The mixture A₂₀B in a three-dimensional trap, with Gaussian forces

20 bosons A of mass 1 and one particle B of mass 4 move in ℝ³, each with p²/2m + ½mx² (ħ = ω = 1). A pair at distance r has V = −0.2 exp(−r²/4) for AA and V = −0.2 exp(−r²/4) for AB. E is the ground-state energy.

Bounds, including those on the pairs' levels, are rounded outwards (lower ones down, upper ones up). The gap and percentages come from the printed numbers.

The total mass is 20 + 4 = 24. Post's identity makes H − 3/2 a sum of pair terms ½wp² + ½kr² + V, with k = mm′/24 and w = (m + m′)²/(24mm′). Bazley's projection certifies their levels.
pair | number | k | w | √(wk) | first order | level ≥
AA | 190 | 1/24 | 1/6 | 0.08333 | 0.1250 − 0.1089 | 0.0051
AB | 20 | 1/6 | 25/96 | 0.2083 | 0.3125 − 0.1330 | 0.1760
So E ≥ 1.5 + 190 × 0.0051 + 20 × 0.1760 = 5.9890.

The internal kinetic energy of A₂₀ can be reshared, since any normalized mix of pᵢ − P/N, pⱼ − P′/N′ and two species' relative momentum is conjugate to r, with P and P′ their total momenta. A share s from N bosons of total mass M gives like pairs w = 4s/M, and n unlike pairs √w = Σ√(s(N − 1)²/Mn) + √((M + M′)²/24MM′n). A gives 0.89 (was 5/6) to AA and 0.11 (was 1/6) to AB (0.17 s to optimize).
pair | w, rounded down | √(wk) | first order | level ≥
AA | 0.89 × 1/5 ≥ 0.17800 | 0.08612 | 0.1292 − 0.1071 | 0.0112
AB | [√(0.11 × 361/400) + √(3/200)]² ≥ 0.19145 | 0.1786 | 0.2679 − 0.1401 | 0.1243
Now E ≥ 1.5 + 190 × 0.0112 + 20 × 0.1243 = 6.1140.

From above take exp(−½Σar²), with a = 0.061 for AA and 0.19 for AB. A pair has ⟨r²⟩ = (3/2)R and ⟨exp(−r²/4)⟩ = (1 + R/4)^(−3/2), where R is its resistance in a network of conductances a. Modes within A have stiffness 20 × 0.061 + 1 × 0.19 = 1.41. Energies are rounded up.
pair | R | (3/4)a(1/m + 1/m′) | (3/4)kR | ⟨V⟩ | all such pairs
AA | 2/1.41 ≈ 1.41844 | 0.091500 | 0.044327 | −0.126855 | 1.704680
AB | (19/20)/1.41 + 1/3.800 ≈ 0.936917 | 0.178125 | 0.117115 | −0.145860 | 2.987600
With the centre of mass, E ≤ 6.1923.

So 6.1140 ≤ E ≤ 6.1923. The gap 0.0783 is 0.29% of the trial state's Σ|⟨V⟩| = 27.0, and resharing closed 61% of Post's. Gaussians of the unrounded widths overshoot the reshared levels by totals of 0.0740 for AA and 0.0042 for AB, leaving 0.0001 for the trial state's extra kinetic energy and rounding. Without the trap this state has internal energy −6.072 or less, so some of the atoms bind by themselves.

Changing only AB gives:
V for AB | A's share to AB | Post | reshared | upper
0.2 exp(−r²/4) | 0.06 | 11.297 | 11.858 | 11.938
−0.1 exp(−r²/4) | 0.1 | 7.369 | 7.581 | 7.648
−0.4 exp(−r²/4) | 0.14 | 3.139 | 3.172 | 3.249